Three-index conditions on a few orbitals: HMgO with Mg–O at 2.3 Å, (7e, 8o)

The model geometry is linear, with these bond lengths in Å: Mg–O 1.88; Mg–H 1.69. From there Mg–O is set to 2.3 Å, the pieces moving rigidly. H is the Coulomb Hamiltonian of 7 electrons in the 8 natural orbitals of a ²B₁ CASSCF/cc-pVDZ solution, with 7 inner orbitals (5 a₁, 1 b₁, 1 b₂) kept full. This finite model is defined by its integrals in double precision, and its lower bounds say nothing about the continuum.

Orbitals (C2v labels; main atomic weights; outer means beyond the valence shells):
1 (b₂): O 2pπ
2 (a₁): σ(Mg–O, Mg–H); H 1s 47%, Mg 3s 33%
3 (a₁): σ(Mg–O, Mg–H); O 2p 64%, H 1s 23%
4 (b₁): O 2pπ
5 (a₁): σ*(Mg–O, Mg–H); Mg 3s 54%, H 1s 18%, non-valence 17%
6 (a₁): σ*(Mg–H); Mg 3p 60%, H 1s 11%, non-valence 24%
7 (b₂), 8 (b₁): outer O pπ

The determinant Φ with occupations |22210000⟩ and unpaired spins up lies at −274.9777 hartree. E is H's lowest doublet eigenvalue, in millihartree (mEh) from there, and −E will be called the correlation energy. On which orbitals must T1 and T2′ be imposed to mend the DQG lower bound?

Energy bounds are rounded outwards (lower ones down, upper ones up). The gaps and percentages that follow come from the printed numbers.

⟨H⟩ is linear in the one- and two-electron density matrices (the moments), so its minimum under conditions that every state obeys is a lower bound, here certified in interval arithmetic. The minimizing moments are called the optimum. With annihilators a, occupations n = a†a and their total N, ⟨B†B⟩ ≥ 0 for any linear combination B of monomials aa (D), a†a† (Q) or a†a (G). For aaa (T1) or a†aa (T2), the three-electron terms cancel in ⟨B†B + BB†⟩ ≥ 0. T2′ is ⟨B†B + CC†⟩ ≥ 0, where C is of type a†aa and B adds single annihilators to it. With S_z = S = 1/2, the sum rules are ⟨X(N↑ − 4)⟩ = ⟨X(N↓ − 3)⟩ = ⟨XS₊⟩ = 0 for X = 1 or a†a.

Full CI (588 ²B₁ functions) gives a state Ψ with the leading weights |22210000⟩ 0.946, |21111100⟩ 0.0097, |22012000⟩ 0.0072, |12111010⟩ 0.0054, |20212000⟩ 0.0045, |02210020⟩ 0.0043 and occupations 1.976, 1.967, 1.957, 0.992, 0.050, 0.026, 0.024, 0.008. Another doublet lies only about 2.4 mEh higher, so an optimum may resemble a mixture of states more than Ψ. Ψ proves E ≤ −92.979 and is numerically exact, so a lower bound's gap to that is its own slack. DQG gives E ≥ −101.24 in 0.8 s, a gap of 8.261 mEh, or 8.9% of the correlation energy.

Restricted to k orbitals, T1 and T2′ are matrices with one row for each operator, or C(2k,3) + 2k C(2k,2) + 2k rows. The DQG optimum, with (uncertified) occupations 1.584, 1.962, 1.949, 1.382, 0.058, 0.027, 0.021, 0.017, violates them by over 10⁻⁵ on 5 of the 28 pairs, 30 of the 56 triples and 62 of the 70 quadruples of orbitals. An eigenvalue is the least value of a condition's mean square over B with coefficients of norm 1. Each line below adds the conditions on one of the most violated sets to DQG, or on all sets of a size at once, as separate matrices.
orbitals | rows | lowest eigenvalue | E ≥ | DQG gap closed
{2,3} | 32 | −0.0033 | −101.20 | 0.5%
{4,8} | 32 | −0.0017 | −101.22 | 0.2%
{1,4,5} | 116 | −0.0053 | −101.16 | 1.0%
{2,3,5} | 116 | −0.0048 | −101.17 | 0.8%
{1,3,4} | 116 | −0.0048 | −101.13 | 1.3%
{2,3,5,6} | 288 | −0.0071 | −100.43 | 9.8%
{1,4,7,8} | 288 | −0.0065 | −99.92 | 16%
{1,4,5,6} | 288 | −0.0061 | −101.04 | 2.4%
{1,4,5,7} | 288 | −0.0055 | −101.00 | 2.9%
all pairs | 896 | – | −101.14 | 1.2%
all triples | 6496 | – | −100.49 | 9.1%

Now grow the best of those quadruples, 1, 4 [O 2pπ] and 7, 8 [outer O pπ], by adding each time the orbital that exposes the lowest eigenvalue. The DQG optimum violates T1 on the set. Take B₁ = a₇↓a₇↑a₄↓ and B₂ = a₄↓a₁↓a₁↑ (braces are anticommutators).
rounded mean of | Ψ | DQG
{B₁†, B₁} = n₄↓n₇↑n₇↓ + (1−n₄↓)(1−n₇↑)(1−n₇↓) = 1 − n₄↓ − n₇↑ − n₇↓ + n₄↓n₇↑ + n₄↓n₇↓ + n₇↑n₇↓ | 0.980 | 0.602
{B₂†, B₂} = n₁↑n₁↓n₄↓ + (1−n₁↑)(1−n₁↓)(1−n₄↓) | 0.007 | 0.000
{B₁†, B₂} = [n₄↓ + (1−n₄↓)]a†₇↑a†₇↓a₁↓a₁↑ = a†₇↑a†₇↓a₁↓a₁↑ | −0.067 | −0.052
In the last column B₂ has a mean square of about zero, which by Cauchy–Schwarz leaves no room for such a cross term. For B = B₁ + 8B₂, ⟨B†B + BB†⟩ = 0.602 + 64×0.000 − 16×0.052 = −0.230, against 0.356 in Ψ.
The DQG optimum violates T2′ on the set. Take B₁ = a†₁↑a₇↓a₄↓ and B₂ = a†₇↑a₄↓a₁↓.
rounded mean of | Ψ | DQG
{B₁†, B₁} = (1−n₁↑)n₄↓n₇↓ + n₁↑(1−n₄↓)(1−n₇↓) = n₁↑ − n₁↑n₄↓ − n₁↑n₇↓ + n₄↓n₇↓ | 0.980 | 0.601
{B₂†, B₂} = n₁↓n₄↓(1−n₇↑) + (1−n₁↓)(1−n₄↓)n₇↑ | 0.007 | 0.001
{B₁†, B₂} = [n₄↓ + (1−n₄↓)]a†₇↑a†₇↓a₁↓a₁↑ = a†₇↑a†₇↓a₁↓a₁↑ | −0.067 | −0.052
In the last column the cross term's size exceeds the Cauchy–Schwarz limit √(0.601×0.001) = 0.025. For B = B₁ + 8B₂, ⟨B†B + BB†⟩ = 0.601 + 64×0.001 − 16×0.052 = −0.167, against 0.356 in Ψ. With 288 rows on {1,4,7,8} (0.7 s), E ≥ −99.92: 16% of the DQG gap is closed.

Adding orbital 2, 3, 5 or 6 would expose an eigenvalue of −0.0022, −0.0040, −0.0033 or −0.0015, so 3 [σ(Mg–O, Mg–H)] is next. The previous optimum violates T1 on the enlarged set. For B = a₄↓a₃↓a₁↓, {B†, B} = n₁↓n₃↓n₄↓ + (1−n₁↓)(1−n₃↓)(1−n₄↓) = 1 − n₁↓ − n₃↓ − n₄↓ + n₁↓n₃↓ + n₁↓n₄↓ + n₃↓n₄↓ has the mean 0.002 in Ψ, but −0.004 in that optimum.
The previous optimum violates T2′ on the enlarged set. For B = a†₃↑a₃↓a₁↓, {B†, B} = n₁↓(1−n₃↑)n₃↓ + (1−n₁↓)n₃↑(1−n₃↓) = n₃↑ − n₁↓n₃↑ + n₁↓n₃↓ − n₃↑n₃↓ has the mean 0.0089 in Ψ, but −0.0002 in that optimum. With 580 rows on {1,3,4,7,8} (1.1 s), E ≥ −99.82: 17% of the DQG gap is closed.

Adding orbital 2, 5 or 6 would expose an eigenvalue of −0.0052, −0.0036 or −0.0021, so 2 [σ(Mg–O, Mg–H)] is next. The previous optimum violates T1 on the enlarged set. Take B₁ = a₄↓a₂↓a₁↓ and B₂ = a₄↓a₃↓a₁↓.
rounded mean of | Ψ | optimum
{B₁†, B₁} = n₁↓n₂↓n₄↓ + (1−n₁↓)(1−n₂↓)(1−n₄↓) = 1 − n₁↓ − n₂↓ − n₄↓ + n₁↓n₂↓ + n₁↓n₄↓ + n₂↓n₄↓ | 0.0017 | 0.0024
{B₂†, B₂} = n₁↓n₃↓n₄↓ + (1−n₁↓)(1−n₃↓)(1−n₄↓) | 0.0018 | 0.0000
{B₁†, B₂} = [n₁↓n₄↓ − (1−n₁↓)(1−n₄↓)]a†₂↓a₃↓ = −(1 − n₁↓ − n₄↓)a†₂↓a₃↓ | −0.0001 | 0.0051
In the last column B₂ has a mean square of about zero, which by Cauchy–Schwarz leaves no room for such a cross term. For B = B₁ − B₂, ⟨B†B + BB†⟩ = 0.0024 + 0.0000 − 2×0.0051 = −0.0078, against 0.0037 in Ψ.
The previous optimum violates T2′ on the enlarged set. Take B₁ = a†₃↓a₃↑a₂↑ and B₂ = a†₂↓a₃↑a₂↑.
rounded mean of | Ψ | optimum
{B₁†, B₁} = n₂↑n₃↑(1−n₃↓) + (1−n₂↑)(1−n₃↑)n₃↓ = n₃↓ + n₂↑n₃↑ − n₂↑n₃↓ − n₃↑n₃↓ | 0.0074 | 0.0084
{B₂†, B₂} = n₂↑(1−n₂↓)n₃↑ + (1−n₂↑)n₂↓(1−n₃↑) | 0.0020 | −0.0005
{B₁†, B₂} = −[n₂↑n₃↑ − (1−n₂↑)(1−n₃↑)]a†₂↓a₃↓ = (1 − n₂↑ − n₃↑)a†₂↓a₃↓ | −0.0038 | −0.0049
The last column's −0.0005 for B₂ is already impossible, and the cross term makes it worse. For B = B₁ + 2B₂, ⟨B†B + BB†⟩ = 0.0084 − 4×0.0005 − 4×0.0049 = −0.0132, against 0.0002 in Ψ. With 1,024 rows on {1,2,3,4,7,8} (1.8 s), E ≥ −99.26: 24% of the DQG gap is closed.

Adding orbital 5 or 6 would expose an eigenvalue of −0.0072 or −0.0028, so 5 [σ*(Mg–O, Mg–H)] is next. With 1,652 rows on {1,2,3,4,5,7,8} (3.4 s), E ≥ −97.52: 45% of the DQG gap is closed.

Orbital 6 [σ*(Mg–H)] comes last. With 2,496 rows on {1,2,3,4,5,6,7,8} (12 s), E ≥ −93.231: 97% of the DQG gap is closed, and 0.252 mEh (0.27% of the correlation energy) is left.